Ising model on the stuffed honeycomb lattice, with J₁, J₁′, J₂′, J₃ and J₃′

The infinite stuffed honeycomb lattice consists of the integer points (x, y), of type A where x − y is divisible by 3 and B elsewhere, with metric R² = x² + xy + y². Each site has a spin σ = ±1, and H = Σ J σᵢσⱼ, counting each pair once, with couplings labelled by symmetry class.

class | R² | example | pairs per site
1 | 1 | (0,0) to (1,0), A–B | 2
1′ | 1 | (1,0) to (0,1), B–B | 1
2′ | 3 | (0,0) to (1,1), A–A | 1
3 | 4 | (0,0) to (2,0), A–B | 2
3′ | 4 | (−1,0) to (1,0), B–B | 1

Bound the ground-state energy per site, E₀, for (J₁, J₁′, J₂′, J₃, J₃′) = (−5, 3, 3, 1, 2), (5, 3, 2, −3, 4), (4, −2, 2, −2, 1), (6, 1, 2, −1, 1) and (−12, −10, 2, 7, 4).

With spatial averages C = ⟨σᵢσⱼ⟩, the energy per site is E = 2J₁C₁ + J₁′C₁′ + J₂′C₂′ + 2J₃C₃ + J₃′C₃′. An inequality that holds in every state of a small cluster can be averaged over all the cluster's symmetry images. That makes it a linear constraint on these moments in any configuration, periodic or not. Below, a, b, c, … are the values on a cluster's sites, in order, and brackets give the classes of their pairs. Each step adds a constraint that the last optimum violates, and minimizes E again. The steps were picked from a wider search, with the final certificate known.

For (−5, 3, 3, 1, 2), E = −10C₁ + 3C₁′ + 3C₂′ + 2C₃ + 2C₃′. Term by term, E ≥ −20 at the moments (C₁, C₁′, C₂′, C₃, C₃′) = (1, −1, −1, −1, −1).
On the equilateral triangle a (0,0), b (1,0), c (0,1) [ab, ac in class 1; bc in 1′], ⟨(b+c−a)²⟩ = 3 − 4C₁ + 2C₁′ ≥ 1, as the sum is odd, so L₁ = 1 − 2C₁ + C₁′ ≥ 0. It was −2 at the last optimum; now linear programming gives E ≥ −14 at (1, 1, −1, −1, −1).
On the straight row a (−1,0), b (0,0), c (1,0) [ab, bc in 1; ac in 3′], (a−b+c)² ≥ 1 gives L₂ = 1 − 2C₁ + C₃′ ≥ 0. It was −2; now E ≥ −10 at (1, 1, −1, −1, 1).
On (2,−1), (0,0), (1,1) [all pairs in class 2′], (a+b+c)² ≥ 1 gives L₃ = 1 + 3C₂′ ≥ 0. It was −2; now E ≥ −8 at (1, 1, −1/3, −1, 1).
On (0,0), (1,0), (1,1) [ab, bc in 1; ac in 2′], (a−b+c)² ≥ 1 gives L₄ = 1 − 2C₁ + C₂′ ≥ 0. It was −4/3, but (1/3, −1/3, −1/3, −1, −1/3) still reaches −8.
On (0,0), (2,0), (0,2) [ab, ac in 3; bc in 3′], (a+b+c)² ≥ 1 gives L₅ = 1 + 2C₃ + C₃′ ≥ 0. It was −4/3; now E ≥ −20/3 at (1/3, −1/3, −1/3, −1/3, −1/3).
On a (2,−1), b (0,0), c (1,0), d (0,1), e (1,1) [ac, bc, bd, ce, de in 1; cd in 1′; ab, ae, be in 2′; ad in 3], ⟨(a+b−c−d+e)²⟩ = 5 − 10C₁ + 2C₁′ + 6C₂′ − 2C₃ ≥ 1, so L₆ = 2 − 5C₁ + C₁′ + 3C₂′ − C₃ ≥ 0. It was −2/3; now E ≥ −6 at (1/2, 0, 0, −1/2, 0).
The certificate is E + 6 = 2L₁ + (1/2)L₂ + (3/2)L₅ + L₆, in which no term is negative. From above, a search of periodic cells suggests σ = −1 only where x − y ≡ 0, 1, 4 mod 6 (6-site cell). Per cell 6 of 12, 6 of 6, 4 of 6, 6 of 12 and 6 of 6 pairs are antiparallel, and the moments are (0, −1, −1/3, 0, −1), so E₀ = −6.
Relative to the ordering energy (a uniformly random configuration’s energy minus this one’s), 6, the gap went 233%, 133%, 67%, 33%, 33%, 11%, 0, and dropping one constraint reopens it to 67% (L₁), 11% (L₂), 33% (L₅) or 11% (L₆). The simpler choice of σ = −1 only where x − y ≡ 2 mod 3 (3-site cell) has moments (0, −1, 1, 0, −1), so the certificate's nonzero term is L₆ = 4, and it lies 4 above the lower bound.

For (5, 3, 2, −3, 4), E = 10C₁ + 3C₁′ + 2C₂′ − 6C₃ + 4C₃′. With L₁ to L₆, E ≥ −71/3 at (−1, −1, −1/3, 1, −1).
On the sites of L₂, (a+b+c)² ≥ 1 gives L₇ = 1 + 2C₁ + C₃′ ≥ 0. It was −2; now E ≥ −47/3 at (−1, −1, −1/3, 1, 1).
On the sites of L₁, (a+b+c)² ≥ 1 gives L₈ = 1 + 2C₁ + C₁′ ≥ 0. It was −2; now E ≥ −275/21 at (−1/7, −5/7, −1/3, 1, −5/7).
On the sites of L₅, (b+c−a)² ≥ 1 gives L₉ = 1 − 2C₃ + C₃′ ≥ 0. It was −12/7; now E ≥ −29/3 at (−1, 1, −1/3, 1, 1).
On the sites of L₄, (a+b+c)² ≥ 1 gives L₁₀ = 1 + 2C₁ + C₂′ ≥ 0. It was −4/3; now E ≥ −25/3 at (−1/3, −1/3, −1/3, 1/3, −1/3).
On the sites of L₆, ⟨(a+b+c+d+e)²⟩ = 5 + 10C₁ + 2C₁′ + 6C₂′ + 2C₃ ≥ 1, so L₁₁ = 2 + 5C₁ + C₁′ + 3C₂′ + C₃ ≥ 0. It was −2/3; now E ≥ −8 at (−1/2, 0, 0, 1/2, 0).
On a (2,−1), b (0,0), c (1,0), d (2,0), e (0,1), f (1,1), g (2,1), k (0,2), add these lines, whose means follow the arrows:
  2(ac + ad + bc + be + cf + fg + fk) + df + ef → 16C₁
  cd + ce → 2C₁′
  −2(ae + ag + bd + bk) → −8C₃
  2(dk + eg) → 4C₃′
  2gk − 2de → 0, in a further class 2, with R² = 3
Over 2⁸ states the least sum is −10, so L₁₂ = 5 + 8C₁ + C₁′ − 4C₃ + 2C₃′ ≥ 0. It was −1; now E ≥ −71/9 at (−1/3, −1/3, −1/9, 1/3, −1/3).
The certificate is E + 71/9 = (2/3)L₇ + (20/9)L₈ + (28/9)L₉ + (2/3)L₁₁ + (1/9)L₁₂. Take σ = −1 only where 4x − y ≡ 0, 2, 3, 5, 8, 10, 11, 12, 14 mod 18 (18-site cell). Per cell 24 of 36, 12 of 18, 10 of 18, 12 of 36 and 12 of 18 pairs are antiparallel, which matches the optimum, so E₀ = −71/9.
Relative to the ordering energy, 71/9, the gap went 200%, 99%, 66%, 23%, 5.6%, 1.4%, 0, and dropping one constraint reopens it to 5.6% (L₇), 14% (L₈), 31% (L₉), 5.6% (L₁₁) or 1.4% (L₁₂). For general couplings the multipliers are (6J₃ + 6J₃′ − J₂′)/6 on L₇, (12J₁′ + 3J₃ + 3J₃′ − 3J₁ − 2J₂′)/9 on L₈, (12J₁′ + 7J₂′ + 12J₃′ − 12J₁ − 6J₃)/18 on L₉, J₂′/3 on L₁₁ and (3J₁ − 3J₁′ − J₂′ − 3J₃ − 3J₃′)/9 on L₁₂. Varying J₁′ alone, the proof holds for 4/3 ≤ J₁′ ≤ 10/3. Above 10/3 the structure is beaten by σ = −1 only where x − y ≡ 0, 1, 4 mod 6 (6-site cell), with moments (0, −1, −1/3, 0, −1).

For (4, −2, 2, −2, 1), E = 8C₁ − 2C₁′ + 2C₂′ − 4C₃ + C₃′. With L₁ to L₁₂, E ≥ −9 at (−1/2, 1, 0, 1, 1).
On (0,0), (1,0), (2,0) [ab in 1; bc in 1′; ac in 3], (a+b−c)² ≥ 1 gives L₁₃ = 1 + C₁ − C₁′ − C₃ ≥ 0. It was −3/2; now E ≥ −29/5 at (−2/5, 1/5, −1/5, 2/5, −1/5).
On a (2,−1), b (0,0), c (1,0), d (2,0), e (3,0), f (0,1), g (1,1), k (2,1), l (0,2), add:
  2(bc + de + dg + fg + gk) + ac + bf + ek + gl → 14C₁
  dk − cd → 0, in class 1′
  2eg + ab + bg → 4C₂′
  −(ak + ce) − 2bl → −4C₃
  dl + fk → 2C₃′
  2kl + df − ck − 2cl → 0, in class 2
  ef + el − (al + bk) → 0, in a further class 4, with R² = 7
Over 2⁹ states the least sum is −8, so L₁₄ = 4 + 7C₁ + 2C₂′ − 2C₃ + C₃′ ≥ 0. It was −1/5; now E ≥ −17/3 at (−1/3, 1/3, −1/3, 1/3, −1/3).
The certificate is E + 17/3 = (1/3)L₉ + (2/3)L₁₀ + 2L₁₃ + (2/3)L₁₄. Take σ = −1 only where x + y ≡ 0 mod 2 (6-site cell). Per cell 8 of 12, 4 of 6, 4 of 6, 0 of 12 and 0 of 6 pairs are antiparallel, and the moments are (−1/3, −1/3, −1/3, 1, 1), so E₀ = −17/3.
Relative to the ordering energy, 17/3, the gap went 59%, 2.4%, 0, and dropping one constraint reopens it to 1.6% (L₉), 50% (L₁₃) or 2.4% (L₁₄). Dropping just L₁₀ costs nothing. The simpler choice of σ = +1 on type A and σ = −1 on type B has moments (−1, 1, 1, −1, 1), so the certificate's nonzero terms are L₉ = 4 and L₁₄ = 2, and it lies (1/3)·4 + (2/3)·2 = 8/3 above the lower bound.

For (6, 1, 2, −1, 1), E = 12C₁ + C₁′ + 2C₂′ − 2C₃ + C₃′. With L₁ to L₁₄, E ≥ −34/5 at (−3/5, 1/5, 1/5, 1/5, 1/5).
On a (0,0), b (1,0), c (2,0), d (−1,2), e (0,2) [ab, de in 1; bc in 1′; be in 2; ad in 2′; ac, ae, bd in 3; ce in 3′; cd in 4], ⟨(c+d+e−a−b)²⟩ = 5 + 4C₁ − 2C₁′ − 2C₂′ − 6C₃ + 2C₃′ − 2C₂ + 2C₄ ≥ 1, so 2 + 2C₁ − C₁′ − C₂′ − 3C₃ + C₃′ − C₂ + C₄ ≥ 0. On a (0,0), b (2,0), c (1,1), d (2,1), e (0,2), f (1,2) [bc, cd, ce, cf in 1; bd, df, ef in 1′; bf, de in 2; ac in 2′; ab, ae in 3; be in 3′; ad, af in 4], ⟨(b+2c+d+e+f−a)²⟩ = 9 + 16C₁ + 6C₁′ − 4C₂′ − 4C₃ + 2C₃′ + 4C₂ − 4C₄ ≥ 1, so 4 + 8C₁ + 3C₁′ − 2C₂′ − 2C₃ + C₃′ + 2C₂ − 2C₄ ≥ 0. Adding these two with weights 2 and 1 cancels C₂ and C₄ and leaves L₁₅ = 8 + 12C₁ + C₁′ − 4C₂′ − 8C₃ + 3C₃′ ≥ 0. It was −4/5; now E ≥ −20/3 at (−2/3, 1/3, 1/3, 0, 1/3).
The certificate is E + 20/3 = (1/2)L₇ + (3/2)L₈ + (8/3)L₁₀ + (2/3)L₁₃ + (1/6)L₁₅. Take σ = −1 only where x − y ≡ 0, 2, 4, 5, 7, 9 mod 12 (12-site cell). Per cell 20 of 24, 4 of 12, 4 of 12, 12 of 24 and 4 of 12 pairs are antiparallel, which matches the optimum, so E₀ = −20/3.
Relative to the ordering energy, 20/3, the gap went 2.0%, 0, and dropping one constraint reopens it to 5.0% (L₇), 10% (L₈), 5.0% (L₁₃) or 2.0% (L₁₅). Dropping just L₁₀ costs nothing. As C₃′ = 1/3 + (1/2)L₇ − (3/2)L₈ + (2/3)L₁₀ − (4/3)L₁₃ + (1/6)L₁₅, any configuration within ε of E₀ has 1/3 − 2ε ≤ C₃′ ≤ 1/3 + ε.

For (−12, −10, 2, 7, 4), E = −24C₁ − 10C₁′ + 2C₂′ + 14C₃ + 4C₃′. With L₁ to L₁₅, E ≥ −42 at (1, 1, 1, −1, 1).
On the sites of L₁₃, (a−b+c)² ≥ 1 gives L₁₆ = 1 − C₁ − C₁′ + C₃ ≥ 0. It was −2; now E ≥ −19 at (1/2, 0, 0, −1/2, 0).
On a (2,−1), b (0,0), c (1,0), d (2,0), e (3,0), f (0,1), g (1,1), k (2,1), l (0,2), m (1,2), add:
  −(ac + ad) − 2(bf + cg + dg + ek) − 3(bc + de + gl + gm) − 4(fg + gk) → −30C₁
  cf + dk − 4cd → −2C₁′
  ab + ae + bg + eg → 4C₂′
  2(bd + bl + ce + em) + af + ak → 10C₃
  3(cm + dl) + 2fk → 8C₃′
  2(fm + kl) − 2(cl + dm) → 0, in class 2
  al + am − (bm + el) → 0, in class 4
Over 2¹⁰ states the least sum is −18, so L₁₇ = 9 − 15C₁ − C₁′ + 2C₂′ + 5C₃ + 4C₃′ ≥ 0. It was −1; now E ≥ −18 at (3/5, 1/5, 1/5, −1/5, 1/5).
The certificate is E + 18 = 9L₁₆ + L₁₇. Take σ = −1 only where y ≡ 0, 1 mod 4 (12-site cell). Per cell 8 of 24, 4 of 12, 8 of 12, 16 of 24 and 8 of 12 pairs are antiparallel, and the moments are (1/3, 1/3, −1/3, −1/3, −1/3), so E₀ = −18.
Relative to the ordering energy, 18, the gap went 133%, 5.6%, 0, and dropping one constraint reopens it to 80% (L₁₆) or 5.6% (L₁₇). The simpler choice of σ = −1 only where x − y ≡ 0, 1, 5 mod 6 (6-site cell) has moments (1/3, −1/3, −1/3, −1, 1), so the certificate's nonzero term is L₁₇ = 8/3, and it lies 8/3 above the lower bound.

The searches whose results were kept took 0.7 s.